Onsager's bound for Bh²⁹⁺

In atomic units and in the continuum, 78 electrons around a fixed charge 107 have H = Σ (pᵢ²/2 − 107/rᵢ) + Σ 1/rᵢⱼ, with 3003 pairs. Bound the lowest energy E.

Final and intermediate bounds are rounded outwards (lower ones down, upper ones up), with their coefficients rounded in the safe direction. Gaps and percentages come from the printed numbers.

1. Bare shells. The repulsion is positive and can be dropped. The levels −11449/(2n²), with 2n² places each, fill as 2, 8, 18, 32, 18, so E ≥ −(11449/2)·(2 + 8/4 + 18/9 + 32/16 + 18/25) ≥ −49920.

2. Screened shells. Let v = δ/(e^(δr) − 1). Lowering the centrifugal 1/r² to v² + δv makes −107v solvable (Eckart), with levels −(107/n − nδ/2)²/2 for all ℓ < n. Once n²δ ≥ 214 a level counts as 0, which is higher. Their filled sum is at least
S = −(107 − δ/2)² − 4(107/2 − δ)² − 9(107/3 − 3δ/2)² − 16(107/4 − 2δ)² = −45796 + 3210δ − 177δ²/2, if δ ≥ 8.56, which unbinds n = 5 and leaves 18 of the 78 at zero energy.
A cloud with potential Q(1/r − v) turns p²/2 − 107/r into Q/107 of the screened operator plus 1 − Q/107 of the bare one, and each is filled separately.

3. Onsager's inequality. The kernel (1 − e^(−μr))/r < 1/r is positive definite, and completing its square about a potential u(r)/r with u(0) = 0 gives Σ 1/rᵢⱼ ≥ Σ u(rᵢ)/rᵢ − ½∫(u′² + u″²/μ²)dr − 39μ. For u = Q(1 − rv) the integral term is Q²(δ + δ³/(5μ²))(15 − π²)/36, and (15 − π²)/36 < 1/7. The best μ/δ is near (2Q²/1365)^(1/3). Here and below, the rows show the best Q from a scan of integers, and a few others.
Q = 39, μ = 1.3δ: E ≥ (39/107)S − (68/107)·49920 − (1521/7 + 1521/(35·1.3²) + 78·1.3/2)δ ≥ −48420 + 876.3δ − 32.26δ², at least −42480 for δ = 14.
Q = 58, μ = 1.7δ: E ≥ (58/107)S − (49/107)·49920 − (3364/7 + 3364/(35·1.7²) + 78·1.7/2)δ ≥ −47690 + 1159δ − 47.98δ², at least −40700 for δ = 12.
Q = 78, μ = 2.1δ: E ≥ (78/107)S − (29/107)·49920 − (6084/7 + 6084/(35·2.1²) + 78·2.1/2)δ ≥ −46920 + 1349δ − 64.52δ², at least −39890 for δ = 10.
Q = 88, μ = 2.2δ: E ≥ (88/107)S − (19/107)·49920 − (7744/7 + 7744/(35·2.2²) + 78·2.2/2)δ ≥ −46530 + 1402δ − 72.79δ², at least −39780 for δ = 9.6.

4. A trial state. For this bound, take the filling 1s² 2p⁶ 2s² 3d¹⁰ 3s² 3p⁶ 4f¹⁴ 4s² 4p⁶ 4d¹⁰ 5g¹⁸, which needn't be the atom's own. Average over determinants and drop exchange. By Newton's theorem each pair repels by at most ⟨1/r⟩ of its later member, so each subshell sees a point charge Z* and can be hydrogenic. Within a nodeless one there is a further factor 1 − C(4n, 2n)/16ⁿ, at most 5/8 for 1s, 0.73 for 2p, 0.78 for 3d, 0.81 for 4f and 0.83 for 5g. Some combination of hydrogenic 3d and 4d is orthogonal to the 3d already chosen, and serves as 4d with energy at most −Z*²/32; likewise for 2s, 3s, 3p, 4s and 4p.
1s²: Z* = 107 − 5/16 = 106.6875, energy −2·106.6875²/2 ≤ −11382
2p⁶: Z* = 107 − 2 − 2.5·0.73 = 103.175, energy −6·103.175²/8 ≤ −7983
2s²: Z* = 107 − 8 − 0.5 = 98.5, energy −2·98.5²/8 ≤ −2425
3d¹⁰: Z* = 107 − 10 − 4.5·0.78 = 93.49, energy −10·93.49²/18 ≤ −4855
3s²: Z* = 107 − 20 − 0.5 = 86.5, energy −2·86.5²/18 ≤ −831
3p⁶: Z* = 107 − 22 − 2.5 = 82.5, energy −6·82.5²/18 ≤ −2268
4f¹⁴: Z* = 107 − 28 − 6.5·0.81 = 73.735, energy −14·73.735²/32 ≤ −2378
4s²: Z* = 107 − 42 − 0.5 = 64.5, energy −2·64.5²/32 ≤ −260
4p⁶: Z* = 107 − 44 − 2.5 = 60.5, energy −6·60.5²/32 ≤ −686
4d¹⁰: Z* = 107 − 50 − 4.5 = 52.5, energy −10·52.5²/32 ≤ −861
5g¹⁸: Z* = 107 − 60 − 8.5·0.83 = 39.945, energy −18·39.945²/50 ≤ −574
The sum is −34503, and rounding up, E ≤ −34500.

Result: −39780 ≤ E ≤ −34500. Relative to the trial state's total binding, 34500, the gaps are 44.7% (no repulsion) and 15.3% (Onsager). Screening with Q = 88 closes 65.8% of the first gap.

Uncertified slack: at Q = 88 and δ = 9.6 the true one-particle levels are 1s² −5312, 2s² −1047, 2p⁶ −1040, 3s² −298, 3p⁶ −293, 3d¹⁰ −281, 4s² −84, 4p⁶ −79, 4d¹⁰ −69, 4f¹⁴ −53, 5s² −26, 5p⁶ −24, 5d¹⁰ −19. They sum to about −26582, against (88/107)S − (19/107)·49920 ≈ −27892, so step 2 loses 1310. A numerical mean field with exchange gives −36404, which is 1904 below the trial bound. That leaves 2066 of the gap 5280 to Onsager's step and that estimate's own error.

Second case. Onsager's bound for Nh³⁵⁺. 78 electrons around a fixed charge 113 have H = Σ (pᵢ²/2 − 113/rᵢ) + Σ 1/rᵢⱼ, with 3003 pairs.

1. Bare shells. The levels −12769/(2n²), with 2n² places each, fill as 2, 8, 18, 32, 18, so E ≥ −(12769/2)·(2 + 8/4 + 18/9 + 32/16 + 18/25) ≥ −55680.

2. Screened shells. Their filled sum is at least
S = −(113 − δ/2)² − 4(113/2 − δ)² − 9(113/3 − 3δ/2)² − 16(113/4 − 2δ)² = −51076 + 3390δ − 177δ²/2, if δ ≥ 9.04, which unbinds n = 5 and leaves 18 of the 78 at zero energy.

3. Onsager's inequality. The kernel (1 − e^(−μr))/r < 1/r is positive definite, and completing its square about a potential u(r)/r with u(0) = 0 gives Σ 1/rᵢⱼ ≥ Σ u(rᵢ)/rᵢ − ½∫(u′² + u″²/μ²)dr − 39μ. The best μ/δ is near (2Q²/1365)^(1/3).
Q = 39, μ = 1.3δ: E ≥ (39/113)S − (74/113)·55680 − (1521/7 + 1521/(35·1.3²) + 78·1.3/2)δ ≥ −54100 + 876.3δ − 30.55δ², at least −47820 for δ = 14.
Q = 58, μ = 1.7δ: E ≥ (58/113)S − (55/113)·55680 − (3364/7 + 3364/(35·1.7²) + 78·1.7/2)δ ≥ −53320 + 1159δ − 45.43δ², at least −45940 for δ = 13.
Q = 78, μ = 2.1δ: E ≥ (78/113)S − (35/113)·55680 − (6084/7 + 6084/(35·2.1²) + 78·2.1/2)δ ≥ −52510 + 1349δ − 61.09δ², at least −45070 for δ = 11.
Q = 88, μ = 2.2δ: E ≥ (88/113)S − (25/113)·55680 − (7744/7 + 7744/(35·2.2²) + 78·2.2/2)δ ≥ −52100 + 1402δ − 68.93δ², at least −44980 for δ = 10.

4. A trial state.
1s²: Z* = 113 − 5/16 = 112.6875, energy −2·112.6875²/2 ≤ −12698
2p⁶: Z* = 113 − 2 − 2.5·0.73 = 109.175, energy −6·109.175²/8 ≤ −8939
2s²: Z* = 113 − 8 − 0.5 = 104.5, energy −2·104.5²/8 ≤ −2730
3d¹⁰: Z* = 113 − 10 − 4.5·0.78 = 99.49, energy −10·99.49²/18 ≤ −5499
3s²: Z* = 113 − 20 − 0.5 = 92.5, energy −2·92.5²/18 ≤ −950
3p⁶: Z* = 113 − 22 − 2.5 = 88.5, energy −6·88.5²/18 ≤ −2610
4f¹⁴: Z* = 113 − 28 − 6.5·0.81 = 79.735, energy −14·79.735²/32 ≤ −2781
4s²: Z* = 113 − 42 − 0.5 = 70.5, energy −2·70.5²/32 ≤ −310
4p⁶: Z* = 113 − 44 − 2.5 = 66.5, energy −6·66.5²/32 ≤ −829
4d¹⁰: Z* = 113 − 50 − 4.5 = 58.5, energy −10·58.5²/32 ≤ −1069
5g¹⁸: Z* = 113 − 60 − 8.5·0.83 = 45.945, energy −18·45.945²/50 ≤ −759
The sum is −39174, and rounding up, E ≤ −39170.

Result: −44980 ≤ E ≤ −39170. Relative to the trial state's total binding, 39170, the gaps are 42.1% (no repulsion) and 14.8% (Onsager). Screening with Q = 88 closes 64.8% of the first gap.

Uncertified slack: at Q = 88 and δ = 10 the true one-particle levels are 1s² −5954, 2s² −1195, 2p⁶ −1189, 3s² −356, 3p⁶ −350, 3d¹⁰ −338, 4s² −111, 4p⁶ −106, 4d¹⁰ −96, 4f¹⁴ −79, 5s² −39, 5p⁶ −37, 5d¹⁰ −31. They sum to about −31158, against (88/113)S − (25/113)·55680 ≈ −32587, so step 2 loses 1429. A numerical mean field with exchange gives −41271, which is 2101 below the trial bound. That leaves 2280 of the gap 5810 to Onsager's step and that estimate's own error.